Stark shift of pyrrole-2-carboxylic acid at 5 kV/cm

Treat pyrrole-2-carboxylic acid (SMILES O=C(O)c1ccc[nH]1), with the dihedrals O(terminal)–C–C–N near 180° and O–C–O–H near 0°, as a rigid rotor with principal axes a, b and c, ignoring nuclear spin and any torsion or inversion (whose tunnelling can average away a component of a real dipole). Its calculated dipole (B3LYP/def2-SVPD) is 1.57 D along the a axis and 3 D along the b axis. With no angular momentum about the field, a state is a function of the field's direction n = (x, y, z) in the frame (a, b, c). In GHz, with its rounded rotational constants, a coupling of 0.5034 per D·kV/cm and L = −i n×∇ on the unit sphere,

H = 5.14 L_x² + 1.6 L_y² + 1.22 L_z² − 3.95x − 7.55y.

Bound its lowest eigenvalue E, and how well 5 kV/cm orients the dipole. All claims are about this model, not about experiment.

Bounds, including derived ones and any figure marked "at least", are rounded outwards (lower ones down, upper ones up), and the field term's minimum is rounded down. Gaps and percentages come from the printed bounds.

The field term alone gives E ≥ −8.52086. To use the kinetic energy, take Barta's bound E ≥ min Hψ/ψ with ψ = exp(k·n). The linear part of this local energy is (2.82k_x − 3.95)x + (6.36k_y − 7.55)y, when k_z = 0, and the rest is −5.14(n×k)_x² − 1.6(n×k)_y² − 1.22(n×k)_z². Cancelling the linear part, with k ≈ (1.4, 1.19, 0), proves E ≥ −10.39, worse than before. The better choice k = (0.6, 0.7, 0) has

Hψ/ψ ≈ −2.258x − 3.098y − 0.598x² + 1.025xy − 0.439y² − 3.095z².

Add 3.095(x² + y² + z² − 1), which is zero, and complete the squares:

2.497(x + 0.2052y − 0.4521)² + 2.551(y − 0.5165)² + 0.0004z² − 4.286.

Done in exact fractions, this gives E ≥ −4.29.

From above, k = (0.8, 0.9, 0) has |⟨n⟩| = coth 2|k| − 1/(2|k|) = 0.601093, with |k| = 1.20416, and energy (0.601093/1.20416)(1.41·0.8² + 3.18·0.9² − 3.95·0.8 − 7.55·0.9). Hence E ≤ −3.233.

For a convergent ladder, keep the spherical harmonics up to J, and within the rest replace the field term by its minimum, about −8.52086. That lowers H and leaves only shell J + 1 coupled; higher shells lie above 1.22(J + 2)(J + 3) − 8.52086. At J = 0 the coupled levels solve E = −3.95²/[3(−5.701 − E)] − 7.55²/[3(−2.161 − E)], the rest of shell 1 lies at −1.781, and the bound is the least of all these.

J | lower | Ritz (upper) | gap/|E| | time
0 | −7.3 | 0 | 222% | 5 ms
1 | −3.68 | −2.94 | 23% | 6 ms
2 | −3.291 | −3.268 | 0.70% | 5 ms
3 | −3.28304 | −3.28266 | 0.012% | 6 ms
4 | −3.2829443 | −3.2829409 | 0.00010% | 7 ms
5 | −3.2829437 | −3.2829436 | 3.0×10⁻⁶% | 8 ms

So the exponentials miss E by 31% from below and 1.5% from above, and the ladder passes them at J = 1 and J = 2. Second-order perturbation theory, −(3.95²/2.82 + 7.55²/6.36)/3 = −4.83, is too low by at least 1.5. Harmonic libration about the field, with quanta 4.560 and 8.639, gives half their sum less 8.52086, or −1.921, too high by at least 1.3. Taken alone, the dipole along a gives [−1.3806, −1.3805] and the dipole along b gives [−2.4025, −2.4024]; their sum is too low by at least 0.49.

E is concave in the field, and its slope against the relative field is −√(3.95² + 7.55²)⟨cos⟩, for the angle between dipole and field. At 4.95 and 5.05 kV/cm it is at least −3.23213 and −3.33395, against at most −3.28294 midway. So (−3.23213 + 3.28294)/0.01 ≤ √(3.95² + 7.55²)⟨cos⟩ ≤ (−3.28294 + 3.33395)/0.01, and for pyrrole-2-carboxylic acid ⟨cos⟩ lies in [0.5963, 0.5987]. The last Ritz state has ⟨n⟩ = (0.409, 0.461, 0), uncertified, for a dipole along (0.464, 0.886, 0). The next eigenvalue of this H, 2.82 above E without a field, lies in [1.546322, 1.546324] by the last row's matrices, which is 4.82926 to 4.82927 above it.

Gaps and ratios use the printed bounds unless stated. Intermediate decimals and uncertified values are each rounded from full precision, but the libration estimate uses the printed ones. The comparisons with E use the table's best bounds, which are tighter than the worked exponentials'.